Young-diagram inequalities for the SU(5) triangular tube

For each n ∈ ℤ, the sites aₙ, bₙ and cₙ have five states (colours), P swaps two sites, and

H = Σₙ [P(aₙ, aₙ₊₁) + P(bₙ, bₙ₊₁) + P(cₙ, cₙ₊₁) + P(aₙ, bₙ) + P(bₙ, cₙ) + P(aₙ, cₙ)].

Bound the ground-state energy per cell, e, in exact rationals.

Bounds are rounded outwards (lower ones down, upper ones up), but values after ≈ are rounded to the nearest. The gap and percentages come from the printed bounds.

Averaged over n, let x = ⟨P(aₙ, aₙ₊₁) + P(bₙ, bₙ₊₁) + P(cₙ, cₙ₊₁)⟩/3 and y = ⟨P(aₙ, bₙ) + P(aₙ, cₙ) + P(bₙ, cₙ)⟩/3, so that e = 3x + 3y. A block here is two groups of sites, with one coupling inside each and one between them. The sum P(A) of all swaps in a group equals Σ(column − row) over the boxes of its Young diagram, which has at most five rows and is written by row lengths. The swaps across are P(A; B) = P(A ∪ B) − P(A) − P(B), and α⊗β → γ gives the diagrams of A, B and A ∪ B. A block's lowest level, averaged over its images under the lattice's symmetries, is a linear inequality on the means, and a linear program combines these.

Single bonds give x ≥ −1 and y ≥ −1, so e ≥ −3 − 3 = −6. Such blocks of three, four, five or six gain nothing in x and y alone.

Bring in the uncoupled p = ⟨P(aₙ, bₙ₊₁) + P(aₙ, cₙ₊₁) + P(bₙ, aₙ₊₁) + P(bₙ, cₙ₊₁) + P(cₙ, aₙ₊₁) + P(cₙ, bₙ₊₁)⟩/6, which must cancel in the end:
- 2P(b₁, a₂; a₁) − P(b₁, a₂) is least for [11]⊗[1] → [111], at 2(−3 + 1) − (−1) = −3, tied with [2]⊗[1] → [21], so 2x + 2y − p ≥ −3.
- 3P(a₁, b₂, c₂; b₁, c₁, a₂) − P(a₁, b₂, c₂) − P(b₁, c₁, a₂) is least for [111]⊗[21] → [21111], at 3(−9 + 3 − 0) − (−3) − 0 = −15, tied with [21]⊗[111] → [21111], [21]⊗[21] → [2211] and [3]⊗[3] → [33], so 9x + 10y + 2p ≥ −15.
Then e = (3/14)x + (3/7)(2x + 2y − p) + (3/14)(9x + 10y + 2p) ≥ −3/14 − 9/7 − 45/14 = −33/7 ≈ −4.7143. An optimal point is x = −1, y = −4/7, p = −1/7.

All two-group blocks of up to six among seven consecutive sites (ordered a₁, b₁, c₁, a₂, …), with 5 unknowns, give e ≥ −330/71 ≈ −4.6479 from 5 inequalities, a separate certificate that is not printed. The uncoupled p was picked with hindsight, by trying subsets of the means in this program's certificate.

From above, take products of antisymmetrized blocks. A swap is −1 inside one, and between blocks its mean is the chance of equal colours. Periods of 1, 2, 3 and 4 cells were searched.
- Single sites, repeated every two cells: give colour 1 to a₁, b₂, colour 2 to b₁, a₂, colour 3 to c₁ and colour 4 to c₂. Then x = 0 and y = 0, so e ≤ 0.
- Pairs, repeated every four cells: antisymmetrize a₁b₁ in colours {1, 2}, a₂b₂ in colours {3, 4}, c₂c₃ in colours {1, 5}, a₃b₃ in colours {1, 2}, a₄b₄ in colours {3, 5} and c₄c₅ in colours {3, 4}. Then x = (10×0 − 2×1)/12 = −1/6 and y = (−4×1 + 4×0 + 4×1/4)/12 = −1/4, so e ≤ −5/4 = −1.25.
- Up to five sites, repeated every three cells: antisymmetrize a₁b₁c₁a₂ in colours {1, 2, 3, 4} and b₂c₂a₃b₃c₃ in a singlet. Then x = (−3×1 + 6×1/5)/9 = −1/5 and y = (−7×1 + 2×1/5)/9 = −11/15, so e ≤ −14/5 = −2.8.

Numerically, weighted clusters of 7 sites certify e ≥ −4.318 (0.1 s for the best cluster tried), and a matrix-product state of bond dimension 32 certifies e ≤ −3.360 (27 s). The gap between the rational bounds −330/71 (from all two-group blocks) and −14/5 is 1.85, about 41% of the best upper bound's depth below the infinite-temperature energy of 1.2.

The matrix-product state has x = −0.169, y = −0.951 and p = −0.034 (uncertified).